CH₃ torsion in 1-fluoropropane: the A–E splitting

The CH₃ group of 1-fluoropropane (SMILES CCCF), with the dihedral F–C–C–C near 60°, turns about its C–C bond. In cm⁻¹, on 2π-periodic functions,

H = −5.56 d²/dφ² + V, V = 1025(1 − cos 3φ)/2 + 5(1 − cos 6φ)/2.

V was fitted to MP2/def2-TZVP energies along a relaxed scan, and F = 5.56 comes from the reduced moment of inertia; the rounded numbers define H.

H mixes the waves exp(imφ) only within a class of m modulo 3. Let E_A and E_E be the lowest levels for m ≡ 0 and m ≡ 1, and bound δ = E_E − E_A. All claims are about this model, not about experiment.

Bounds, including derived ones, are rounded outwards (lower ones down, upper ones up). Widths, ratios and the difference of two Ritz values come from the printed numbers.

With c = cos 3φ, V = 517.5 − 512.5c − 5c² ≥ 0. The positive function exp(bc) has local energy Hψ/ψ = V + 50.04(bc − b²(1 − c²)). At b = 2.15 that is 286.1901 − 404.914c + 226.3099c², least at c = 0.895, so by Barta's inequality both levels are at least 105.07.

In plane waves the diagonal is 5.56m² + 515, and m is coupled to m ± 3 by −256.25 and to m ± 6 by −1.25. For E_E keep the 5 waves m = −5, −2, 1, 4, 7, whose diagonal entries are 654, 537.24, 520.56, 603.96, 787.44. The lowest eigenvector of this block is about (0.271, 0.560, 0.635, 0.427, 0.165), and gives E_E ≤ 121.7.

Since V ≥ 0 and E_E ≤ 121.7, on the omitted waves H − E_E is at least the diagonal matrix 5.56m² − 121.7, which is 234.14 at m = −8, 434.3 at m = 10, 551.06 at m = −11 and 817.94 at m = 13, and larger beyond. Eliminating them (a Schur complement) therefore takes at most Σₘ H_am H_mb/(5.56m² − 121.7) from the block, as a matrix in a and b. The corners lose 256.25²/234.14 + 1.25²/551.06 = 280.45 at m = −5 and 256.25²/434.3 + 1.25²/817.94 = 151.20 at m = 7; the off-diagonal entries beside them lose 1.37 and 0.738, and the diagonal loses 0.00667 at m = −2 and 0.00360 at m = 4. With 77.1 subtracted from its diagonal, the lowered block has the positive pivots 296.4, 236.3, 163.2, 120.1, 0.83. So E_E ≥ 77.1.

Keeping more waves of least |m| in each class gives (fewer than 3 do not bound δ, and are left out):

waves | E_A | E_E | δ | width/final δ | time
3 | [−2230, 177] | ≤ 180.5 | no bound | – | 6 ms
5 | [93.7, 119.8] | [77.1, 121.7] | [−43, 28] | 2500000 | 20 ms
7 | [110.4, 111.7] | [110.0, 112.0] | [−1.7, 1.6] | 110000 | 30 ms
9 | [110.934, 110.971] | [110.922, 110.990] | [−0.05, 0.06] | 3800 | 60 ms
11 | [110.94530, 110.94597] | [110.9451, 110.9466] | [−0.0009, 0.0013] | 76 | 70 ms
13 | [110.9454585, 110.9454657] | [110.945485, 110.945504] | [1.9×10⁻⁵, 4.6×10⁻⁵] | 0.93 | 90 ms
15 | [110.945459806, 110.945459856] | [110.94548877, 110.94548891] | [2.891×10⁻⁵, 2.911×10⁻⁵] | 0.0069 | 100 ms
17 | [110.94545981361, 110.94545981384] | [110.94548879102, 110.94548879175] | [2.897718×10⁻⁵, 2.897814×10⁻⁵] | 3.3×10⁻⁵ | 100 ms

With 3 waves the omitted floor, 139 at |m| = 5, is not above the rounded upper bound 180.5, so E_E has no Schur bound. Barta's bound misses E_A by 5.9, or 200000 times δ, and the Schur bound overtakes it with 7 waves. The two levels' brackets separate with 13 waves. The difference of two Ritz values is no bound: with 11 waves it is 0.00063. For 1-fluoropropane the splitting is 868.71 to 868.75 kHz, 5.21×10⁻⁶ of the free rotor's value 5.56 cm⁻¹.

Changing one thing at a time:

change | waves | E_A | δ | lower end/2.897718×10⁻⁵
CD₃ (F = 2.92) | 23 | [81.091, 81.092] | [2.525×10⁻⁸, 2.526×10⁻⁸] | 0.000871
CT₃ (F = 2.04) | 27 | [68.025, 68.026] | [1.692×10⁻¹⁰, 1.693×10⁻¹⁰] | 5.84×10⁻⁶
cos 6φ term dropped | 17 | [110.01, 110.02] | [3.00926×10⁻⁵, 3.00933×10⁻⁵] | 1.04
coefficient 1025 lowered to 870 | 17 | [102.08, 102.09] | [0.0001058, 0.0001059] | 3.65
coefficient 1025 raised to 1200 | 19 | [120.18, 120.19] | [7.432×10⁻⁶, 7.433×10⁻⁶] | 0.256

Without the term in cos 6φ H is Mathieu's operator with q = 1025/50.04 ≈ 20.4836. The deep-well formula 300.24·√(2/π)·q^(3/4)·exp(−4√q) gives 3.167×10⁻⁵, which is 1.05 times the certified 3.00926×10⁻⁵.

Gaps and ratios use the printed bounds unless stated. Intermediate decimals and uncertified values are each rounded from full precision. The final splitting is the row with 17 waves.